Is there a gap in a qubit chain with the move 101 ↔ 110?

Each site of an infinite chain has the states |0⟩, |1⟩, and H = Σhᵢ, where hᵢ acts on 3 consecutive sites as P₁ + P₂, with orthogonal projectors on
P₁: 2|101⟩ − |110⟩
P₂: the span of |010⟩, |011⟩, |111⟩
Bound Δ, the infimum of the positive spectrum over all finite defects and domain walls between zero-energy states.

All bounds are rounded outwards (lower ones down, upper ones up). The percentage width comes from the printed bounds, as does the percentage after “at least”, which is rounded down.

The moves conserve the count N(1). Up to period 3, the repeating pattern on which no term acts is 0.

Upper bounds. H maps a finite defect in such patterns only to other shapes and positions of it, and any positive level among these is at least Δ. A search of hundreds of defects for low levels gave these examples:
- …000 10011 000… and …000 100101 000… form a closed class, which stays in place. On it 5H = [[11,−2], [−2,19]]. Here the lowest level is (15 − 2√5)/5 ≤ 2.106.
- …000 11 000… and …000 101 000… form a closed class, which stays in place. On it 5H = [[6,−2], [−2,14]]. Here the lowest level is (10 − 2√5)/5 ≤ 1.106.
- …000 1 000… cannot move. On it H = 1.

On 4 sites, h₁+h₂ splits the strings on which it acts into connected classes:
0010 (and 2 more with this spectrum): 1
0101 0110: [[9,−2], [−2,6]]/5, eigenvalues 1, 2
0111 (and 1 more with this spectrum): 2
1010 1100: [[9,−2], [−2,1]]/5, characteristic polynomial 5x² − 10x + 1, eigenvalues (5 − 2√5)/5, (5 + 2√5)/5
1011 1101 1110: [[9,−2,0], [−2,5,−2], [0,−2,6]]/5, eigenvalues 3/5, 7/5, 2

On 5 sites, h₁+h₂+h₃ has these classes:
00010 (and 6 more with this spectrum): 1
00101 00110: [[9,−2], [−2,6]]/5, eigenvalues 1, 2
00111: 2
01010 01100: [[14,−2], [−2,6]]/5, characteristic polynomial 5x² − 20x + 16, eigenvalues (10 − 2√5)/5, (10 + 2√5)/5
01011 01101 01110: [[14,−2,0], [−2,10,−2], [0,−2,11]]/5, eigenvalues 8/5, 12/5, 3
01111 (and 1 more with this spectrum): 3
10100 11000: [[9,−2], [−2,1]]/5, characteristic polynomial 5x² − 10x + 1, eigenvalues (5 − 2√5)/5, (5 + 2√5)/5
10101 10110 11001 11010 11100: [[13,−2,−2,0,0], [−2,10,0,−2,0], [−2,0,1,0,0], [0,−2,0,10,−2], [0,0,0,−2,6]]/5, characteristic polynomial 625x⁵ − 5000x⁴ + 14525x³ − 18350x² + 9124x − 920, eigenvalues 0.133, 1.00, 1.63, 2.34, …
10111 11011 11101 11110: [[14,−2,0,0], [−2,10,−2,0], [0,−2,10,−2], [0,0,−2,11]]/5, characteristic polynomial (x − 2)(x − 3)(25x² − 100x + 92), eigenvalues (10 − 2√2)/5, 2, (10 + 2√2)/5, 3

A short certificate, checked exactly, is M = 0.15{h₁,h₂} + 0.85{h₂,h₃} + {h₁,h₃} + ΣᵢΣ_P aᵢ(P) Pᵢ ≥ 0, where h = ΣP:
projector | a₁, a₂, a₃ | 1 − Σa
P₁ | 1.4, −0.5, −0.78 | 0.88
P₂ | 0.09, 0.02, 0.01 | 0.88
The anticommutators have total weight 1 at each distance up to 2, as in H², and farther terms commute and have products ≥ 0. So the translates of M add up to at most H² − 0.88H, and Δ ≥ 0.88.

Lower bounds. Let εₘ be the least nonzero level of m consecutive terms with open ends. Terms more than 2 apart commute, so their products are ≥ 0, and ‖h‖ ≤ 1. Squaring the block and adding its translates, as Knabe did, then gives Δ ≥ (mεₘ − 2²)/(m − 2), which no length below makes positive. More flexibly, a semidefinite program makes Σᵢⱼhᵢhⱼ/(m − |i − j|) − γΣhᵢ/m + Y⊗1 − 1⊗Y ≥ 0 on the block, where Y acts on the excited states of m − 1 terms, within each class of strings that they connect. Over all translates Y cancels and only distant products are missing, so H² ≥ γH and Δ ≥ γ.
m | largest matrix | εₘ ≥ | in the class of | unknowns in Y | γ | seconds
3 | 5 | 0.1055 | 10100 | 17 | 0.999999 | 0.08
4 | 9 | 0.1055 | 101000 | – | not run | 0.02
5 | 14 | 0.1055 | 1010000 | – | not run | 0.04
6 | 28 | 0.1055 | 10100000 | – | not run | 0.07
7 | 48 | 0.1055 | 101000000 | – | not run | 0.1
8 | 90 | 0.1055 | 1010000000 | – | not run | 0.2
9 | 165 | 0.1055 | 10100000000 | – | not run | 0.4

What mattered at m = 3. Each version of that inequality is limited by a worst block state (uncertified), whose products at distance 0, 1, … add up to about the best γ, in units of its energy. With Y = 0 it has 61, 23, 16% of its energy on successive terms, whereas Y forces equal shares.
version | % of its energy in the leading parts of h | products by distance | γ
Y = 0 | P₁: 76, P₂: 24 | 1.000, −0.516, −1.539 | none
full | P₂: 100 | 1.000, ≈0, ≈0 | 0.999999

So 0.999999 ≤ Δ ≤ 1, a width of under 0.001% of the upper bound. The level ε₉ ≤ 0.1056, with 50, 50, ≈0, ≈0, ≈0, ≈0, ≈0, ≈0, ≈0% of its energy on successive terms (averaged over its degenerate states), lies at least 89% below Δ: the ends put it inside the bulk gap.